He⁺ in a hard sphere with a magnetic field

In atomic units and without spin, H = ½(p + A)² − 2/r, with A = 2(−y, x, 0), in the continuum ball r < 2, with ψ = 0 at its wall. Enclose E, the lowest level with L_z = −1 and odd parity in z. Levels are counted within that sector.

Bounds are rounded outwards (lower ones and floors down, upper ones up). Gaps come from the printed numbers.

Split off U = 2(x² + y²), which is at least 0 in the ball. The rest, including 2L_z, separates, and local energies bound its first levels:
level | orbital | at least
1 | 3d | 0.485
2 | 5g | 4.919
3 | 4d | 6.273
4 | 7i | 10.462

Try f = r²(2 − r)Y(2, −1), where Y(ℓ, m) are normalized spherical harmonics with Condon–Shortley signs.
  (x² + y²)Y(2, −1) = r²[(4/7)Y(2, −1) − (2√6/21)Y(4, −1)], and ⟨r²⟩ = 112/55.
With ⟨½p²⟩ = 9/2 and ⟨1/r⟩ = 3/4, E ≤ 4.5 − 1.5 − 2 + 128/55 ≤ 3.328, and the variance is 14.53. Temple's bound E ≥ ⟨H⟩ − variance/(ρ − ⟨H⟩) needs a floor ρ under level 2 but above ⟨H⟩, and 4.919 is one.

To raise it, replace U by sU, so that every level rises with s. A floor ρ for one level then stays valid at larger s. There, each negative root of (H − ρ)v = μ(H − ρ)²v in a basis gives a floor ρ + 1/μ for one of the levels below (Lehmann). With 56 polynomials, and each s chosen beforehand from their Ritz values:
s | floor used | new floors, from level 1 | seconds, given the matrices
1 | 10.462 for level 4 | 2.144, 6.696, 8.180 | 0.004
With ρ = 6.696 as the floor for level 2, the single function f gives about 3.3273 − 14.53/3.369, so E ≥ −1.0. Four orthogonal functions, each normalized, do better:
function | row of H | row of H² | coefficient
r²(2 − r)Y(2, −1) | 3.327, 2.832, −1.011, 0 | 25.602, 64.730, −14.651, −8.904 | 20
r²(2 − r)(r − 7/5)Y(2, −1) | 2.832, 10.277, −0.627, −0.776 | 64.730, 233.845, −20.674, −34.256 | −5
r⁴(2 − r)Y(4, −1) | −1.011, −0.627, 9.062, 5.245 | −14.651, −20.674, 147.548, 296.332 | 4
r⁴(2 − r)(r − 11/7)Y(4, −1) | 0, −0.776, 5.245, 21.139 | −8.904, −34.256, 296.332, 1012.099 | −1
That mixture has ⟨H⟩ ≈ 1001.056/442 ≈ 2.265, ⟨H²⟩ ≈ 2639.536/442 ≈ 5.972 and variance 0.842, so 2.07 ≤ E ≤ 2.27.

Lehmann's lower bound is Temple's for the best mixture. Here it and Ritz's upper bound use polynomials in r, x, y and z that vanish at the wall, and Δ ≈ 4.55 is the distance to level 2.
degree | functions | Lehmann from 4.919 | Lehmann from 6.696 | Ritz | gap/Δ | seconds, given the matrices
3 | 1 | −5.9 | −1.0 | 3.4 | 0.97 | 0.005
4 | 2 | 1.77 | 2.02 | 2.32 | 0.066 | 0.006
5 | 4 | 2.05 | 2.131 | 2.193 | 0.014 | 0.005
6 | 6 | 2.117 | 2.136 | 2.150 | 0.0031 | 0.005
7 | 9 | 2.1396 | 2.1443 | 2.1455 | 2.6e-4 | 0.005
9 | 16 | 2.144522 | 2.144592 | 2.144609 | 3.7e-6 | 0.006
11 | 25 | 2.14460086 | 2.14460111 | 2.14460144 | 7.3e-8 | 0.006

The best function has ⟨x² + y²⟩ ≈ 0.732 (f has 1.16), and its largest weights are 0.9748 on Y(2, −1), 0.0249 on Y(4, −1), 2.3e-4 on Y(6, −1) and 1.1e-6 on Y(8, −1) (uncertified).

Scaling the applied field:
factor | steps in s | level 2's floor before | after | lower | upper
0.1 | 0 | 6.719 | 6.719 | 2.30429 | 2.30430
0.3 | 0 | 6.319 | 6.319 | 2.05339 | 2.05340
0.7 | 1 | 5.519 | 6.484 | 1.95167 | 1.95168
1 | 1 | 4.919 | 6.696 | 2.14460 | 2.14461
1.3 | 1 | 4.319 | 6.978 | 2.48406 | 2.48407